A contact force in a quartic potential

(a) A particle on the line has H = −d²/dx² + (1/2)δ(x) + V with V = x⁴/4 (ħ²/2m = 1). Enclose its lowest energy E₀.
(b) As in (a), with V = x⁴.
(c) As in (a), with V = 4x⁴.

Bounds are rounded outwards (lower ones down, upper ones up). Gaps and percentages come from the rounded numbers as printed.

(a) The ground state is even, so work on x > 0. The energy is ∫(ψ′² + Vψ²) + (1/4)ψ(0)². Completing the square with any W gives ∫((ψ′ + Wψ)² + Uψ²), with U = V + W′ − W², plus a boundary term. The boundary term is (W(0) + 1/4)ψ(0)², so W(0) = −1/4 gives E₀ ≥ inf U.

With W = ax − 1/4, inf U is largest near a = 0.816. For W = 4x/5 − 1/4, U = x⁴/4 + 4/5 − (16x²/25 − 2x/5 + 1/16), and
  U − 59/80 = x⁴/4 − 16x²/25 + 2x/5 = x(x − 1)²(x/4 + 79/400) + (121/400)x(x − 9/11)² ≥ 0
so E₀ ≥ 59/80 > 0.737.

Upper bound. In this form of the energy a trial state needs no condition at 0. Take ψ = (1 + 2x)φ with φ = e^(−3x/2), so that ψ′/φ = 1/2 − 3x. Averaging over the normalized φ², ⟨xⁿ⁺¹⟩/⟨xⁿ⟩ = (n + 1)/3, so ⟨x⟩ = 1/3, ⟨x²⟩ = 2/9, ⟨x⁴⟩ = 8/27, ⟨x⁵⟩ = 40/81 and ⟨x⁶⟩ = 80/81. Then
  norm = ⟨4x² + 4x + 1⟩ = 8/9 + 4/3 + 1 = 29/9
  kinetic = ⟨9x² − 3x + 1/4⟩ = 2 − 1 + 1/4 = 5/4
  potential = ⟨x⁶ + x⁵ + x⁴/4⟩ = 80/81 + 40/81 + 2/27 = 14/9
Also ψ(0)²/∫φ² = 3, so E₀ ≤ (5/4 + 14/9 + 3/4)/(29/9) = 32/29 < 1.104.

Take ψ = (1 + 5x/2 + 11x²/2)φ with φ = e^(−5x/2), so that ψ′/φ = 19x/4 − 55x²/4. Averaging over the normalized φ², ⟨xⁿ⁺¹⟩/⟨xⁿ⟩ = (n + 1)/5, so ⟨x⟩ = 1/5, ⟨x²⟩ = 2/25, ⟨x³⟩ = 6/125, ⟨x⁴⟩ = 24/625, ⟨x⁵⟩ = 24/625, ⟨x⁶⟩ = 144/3125, ⟨x⁷⟩ = 1008/15625 and ⟨x⁸⟩ = 8064/78125. Then
  norm = ⟨121x⁴/4 + 55x³/2 + 69x²/4 + 5x + 1⟩ = 726/625 + 33/25 + 69/50 + 1 + 1 = 7327/1250
  kinetic = ⟨3025x⁴/16 − 1045x³/8 + 361x²/16⟩ = 363/50 − 627/100 + 361/200 = 559/200
  potential = ⟨121x⁸/16 + 55x⁷/8 + 69x⁶/16 + 5x⁵/4 + x⁴/4⟩ = 60984/78125 + 1386/3125 + 621/3125 + 6/125 + 6/625 = 115659/78125
Also ψ(0)²/∫φ² = 5, so E₀ ≤ (559/200 + 115659/78125 + 5/4)/(7327/1250) < 0.943.

So 0.737 ≤ E₀ ≤ 0.943, a gap of 23% of the zero-point energy. Numerically (uncertified) E₀ ≈ 0.8931. On the same scale the lower bound misses it by 17%, and the upper bounds 1.104 and 0.943 by 24% and 5.6%.

(b) The boundary term is (W(0) + 1/4)ψ(0)², so W(0) = −1/4 gives E₀ ≥ inf U.

With W = ax − 1/4, inf U is largest near a = 1.23. For W = 4x/3 − 1/4, U = x⁴ + 4/3 − (16x²/9 − 2x/3 + 1/16), and
  U − 17/16 = x⁴ − 16x²/9 + 2x/3 + 5/24 = (x − 5/6)²(x² + 5x/3 + 3/10) + x²/180 + x/108 ≥ 0
so E₀ ≥ 17/16 > 1.062.

With W = −1/4 + ax + bx², inf U is largest near a = 1.25 and b = 0.211. For W = −1/4 + 5x/4 + x²/8, U = x⁴ + x/4 + 5/4 − (x⁴/64 + 5x³/16 + 3x²/2 − 5x/8 + 1/16), and
  U − 7/6 = 63x⁴/64 − 5x³/16 − 3x²/2 + 7x/8 + 1/48 = (x − 5/6)²(63x²/64 + 85x/64 + 23/768) + x/384 + 1/27648 ≥ 0
so E₀ ≥ 7/6 > 1.166.

Upper bound. Take ψ = (1 + 3x)φ with φ = e^(−2x), so that ψ′/φ = 1 − 6x. Averaging over the normalized φ², ⟨xⁿ⁺¹⟩/⟨xⁿ⟩ = (n + 1)/4, so ⟨x⟩ = 1/4, ⟨x²⟩ = 1/8, ⟨x⁴⟩ = 3/32, ⟨x⁵⟩ = 15/128 and ⟨x⁶⟩ = 45/256. Then
  norm = ⟨9x² + 6x + 1⟩ = 9/8 + 3/2 + 1 = 29/8
  kinetic = ⟨36x² − 12x + 1⟩ = 9/2 − 3 + 1 = 5/2
  potential = ⟨9x⁶ + 6x⁵ + x⁴⟩ = 405/256 + 45/64 + 3/32 = 609/256
Also ψ(0)²/∫φ² = 4, so E₀ ≤ (5/2 + 609/256 + 1)/(29/8) = 1505/928 < 1.622.

Take ψ = (1 + 3x + 15x²/2)φ with φ = e^(−3x), so that ψ′/φ = 6x − 45x²/2. Averaging over the normalized φ², ⟨xⁿ⁺¹⟩/⟨xⁿ⟩ = (n + 1)/6, so ⟨x⟩ = 1/6, ⟨x²⟩ = 1/18, ⟨x³⟩ = 1/36, ⟨x⁴⟩ = 1/54, ⟨x⁵⟩ = 5/324, ⟨x⁶⟩ = 5/324, ⟨x⁷⟩ = 35/1944 and ⟨x⁸⟩ = 35/1458. Then
  norm = ⟨225x⁴/4 + 45x³ + 24x² + 6x + 1⟩ = 25/24 + 5/4 + 4/3 + 1 + 1 = 45/8
  kinetic = ⟨2025x⁴/4 − 270x³ + 36x²⟩ = 75/8 − 15/2 + 2 = 31/8
  potential = ⟨225x⁸/4 + 45x⁷ + 24x⁶ + 6x⁵ + x⁴⟩ = 875/648 + 175/216 + 10/27 + 5/54 + 1/54 = 214/81
Also ψ(0)²/∫φ² = 6, so E₀ ≤ (31/8 + 214/81 + 3/2)/(45/8) = 1039/729 < 1.426.

So 1.166 ≤ E₀ ≤ 1.426, a gap of 19% of the zero-point energy. Numerically (uncertified) E₀ ≈ 1.3500. On the same scale the lower bounds 1.062 and 1.166 miss it by 21% and 14%, and the upper bounds 1.622 and 1.426 by 20% and 5.6%.

(c) The boundary term is (W(0) + 1/4)ψ(0)², so W(0) = −1/4 gives E₀ ≥ inf U.

With W = ax − 1/4, inf U is largest near a = 1.88. For W = 2x − 1/4, U = 4x⁴ + 2 − (4x² − x + 1/16), and
  U − 8/5 = 4x⁴ − 4x² + x + 27/80 = x(x − 5/8)²(4x + 5) + (11/16)(x − 61/88)² + 403/56320 ≥ 0
so E₀ ≥ 8/5 = 1.6.

With W = −1/4 + ax + bx², inf U is largest near a = 1.88 and b = 0.490. For W = −1/4 + 15x/8 + x²/2, U = 4x⁴ + x + 15/8 − (x⁴/4 + 15x³/8 + 209x²/64 − 15x/16 + 1/16), and
  U − 29/16 = 15x⁴/4 − 15x³/8 − 209x²/64 + 31x/16 = x(x − 3/4)²(15x/4 + 11/4) + x(x − 5/8)² ≥ 0
so E₀ ≥ 29/16 > 1.81.

Upper bound. Take ψ = (1 + 4x)φ with φ = e^(−3x), so that ψ′/φ = 1 − 12x. Averaging over the normalized φ², ⟨xⁿ⁺¹⟩/⟨xⁿ⟩ = (n + 1)/6, so ⟨x⟩ = 1/6, ⟨x²⟩ = 1/18, ⟨x⁴⟩ = 1/54, ⟨x⁵⟩ = 5/324 and ⟨x⁶⟩ = 5/324. Then
  norm = ⟨16x² + 8x + 1⟩ = 8/9 + 4/3 + 1 = 29/9
  kinetic = ⟨144x² − 24x + 1⟩ = 8 − 4 + 1 = 5
  potential = ⟨64x⁶ + 32x⁵ + 4x⁴⟩ = 80/81 + 40/81 + 2/27 = 14/9
Also ψ(0)²/∫φ² = 6, so E₀ ≤ (5 + 14/9 + 3/2)/(29/9) = 5/2 = 2.5.

Take ψ = (1 + 4x + 14x²)φ with φ = e^(−4x), so that ψ′/φ = 12x − 56x². Averaging over the normalized φ², ⟨xⁿ⁺¹⟩/⟨xⁿ⟩ = (n + 1)/8, so ⟨x⟩ = 1/8, ⟨x²⟩ = 1/32, ⟨x³⟩ = 3/256, ⟨x⁴⟩ = 3/512, ⟨x⁵⟩ = 15/4096, ⟨x⁶⟩ = 45/16384, ⟨x⁷⟩ = 315/131072 and ⟨x⁸⟩ = 315/131072. Then
  norm = ⟨196x⁴ + 112x³ + 44x² + 8x + 1⟩ = 147/128 + 21/16 + 11/8 + 1 + 1 = 747/128
  kinetic = ⟨3136x⁴ − 1344x³ + 144x²⟩ = 147/8 − 63/4 + 9/2 = 57/8
  potential = ⟨784x⁸ + 448x⁷ + 176x⁶ + 32x⁵ + 4x⁴⟩ = 15435/8192 + 2205/2048 + 495/1024 + 15/128 + 3/128 = 29367/8192
Also ψ(0)²/∫φ² = 8, so E₀ ≤ (57/8 + 29367/8192 + 2)/(747/128) < 2.18.

So 1.81 ≤ E₀ ≤ 2.18, a gap of 18% of the zero-point energy. Numerically (uncertified) E₀ ≈ 2.054. On the same scale the lower bounds 1.60 and 1.81 miss it by 22% and 12%, and the upper bounds 2.50 and 2.18 by 22% and 6.1%.